Is there a gap in a qutrit chain with the moves 02 ↔ 20 and 12 ↔ 21?

Each site of an infinite chain has the states |0⟩, |1⟩, |2⟩, and H = Σhᵢ, where hᵢ acts on 2 consecutive sites as P₁ + P₂ + 2P₃, with orthogonal projectors on
P₁: |02⟩ − |20⟩
P₂: 2|12⟩ − |21⟩
P₃: the span of |01⟩, |11⟩, |22⟩
Bound Δ, the infimum of the positive spectrum over all finite defects and domain walls between zero-energy states.

Lower bounds on the levels εₘ are rounded down.

The moves conserve the counts N(1) and N(2). Up to period 3, the repeating pattern on which no term acts is 0.

On 3 sites, h₁+h₂ splits the strings on which it acts into connected classes:
001 (and 3 more with this spectrum): 2
002 020 200: [[1,−1,0], [−1,2,−1], [0,−1,1]]/2, eigenvalues 0, 1/2, 3/2
011 (and 2 more with this spectrum): 4
012 021 201: [[28,−4,0], [−4,7,−5], [0,−5,25]]/10, characteristic polynomial 10x³ − 60x² + 103x − 38, eigenvalues 0.505, 2.59, 2.90
022 202 220: [[5,−1,0], [−1,2,−1], [0,−1,5]]/2, characteristic polynomial (2x − 5)(2x² − 7x + 4), eigenvalues (7 − √17)/4, 5/2, (7 + √17)/4
102 120 210: [[5,−5,0], [−5,13,−4], [0,−4,2]]/10, characteristic polynomial x(5x² − 10x + 3), eigenvalues 0, (5 − √10)/5, (5 + √10)/5
112 121 211 (and 1 more with this spectrum): [[14,−2,0], [−2,5,−2], [0,−2,11]]/5, characteristic polynomial 25x³ − 150x² + 271x − 134, eigenvalues 0.805, 2.30, 2.90

Lower bounds. Let εₘ be the least nonzero level of m consecutive terms with open ends. Terms more than 1 apart commute, so their products are ≥ 0, and ‖h‖ ≤ 2. Squaring the block and adding its translates, as Knabe did, then gives Δ ≥ (mεₘ − 2)/(m − 1), which no length below makes positive. A semidefinite program also looks for a γ for which H² − γH splits into positive m-term pieces and positive distant products, so Δ ≥ γ.
m | largest matrix | εₘ ≥ | in the class of | unknowns in the program | γ | seconds
2 | 3 | 0.3675 | 102 | 5 | fails (≈ −0.17) | 0.03
3 | 6 | 0.1937 | 1002 | 37 | none | 0.05
4 | 10 | 0.1224 | 10002 | 191 | none | 0.1
5 | 20 | 0.0856 | 100002 | – | not run | 0.1
6 | 35 | 0.0639 | 1000002 | – | not run | 0.3
7 | 70 | 0.0499 | 10000002 | – | not run | 0.9

Upper bounds. H maps a finite defect in such patterns only to other shapes and positions of it, and any positive level among these is at least Δ (z is the Bloch phase per step, tried at ±1). A search of hundreds of defects for low levels gave these examples:
- …000 1 000… cannot move. On it H = 2.
- …000 2 000… only hops, in steps of 1. On it 2H = 2 − z − z⁻¹. Its rank is 0 at z = 1 but 1 at z = −1. So a band rises continuously from zero, as about 0.50 times the squared change in wave number.

Hence Δ = 0, and no block of any length could give a positive bound.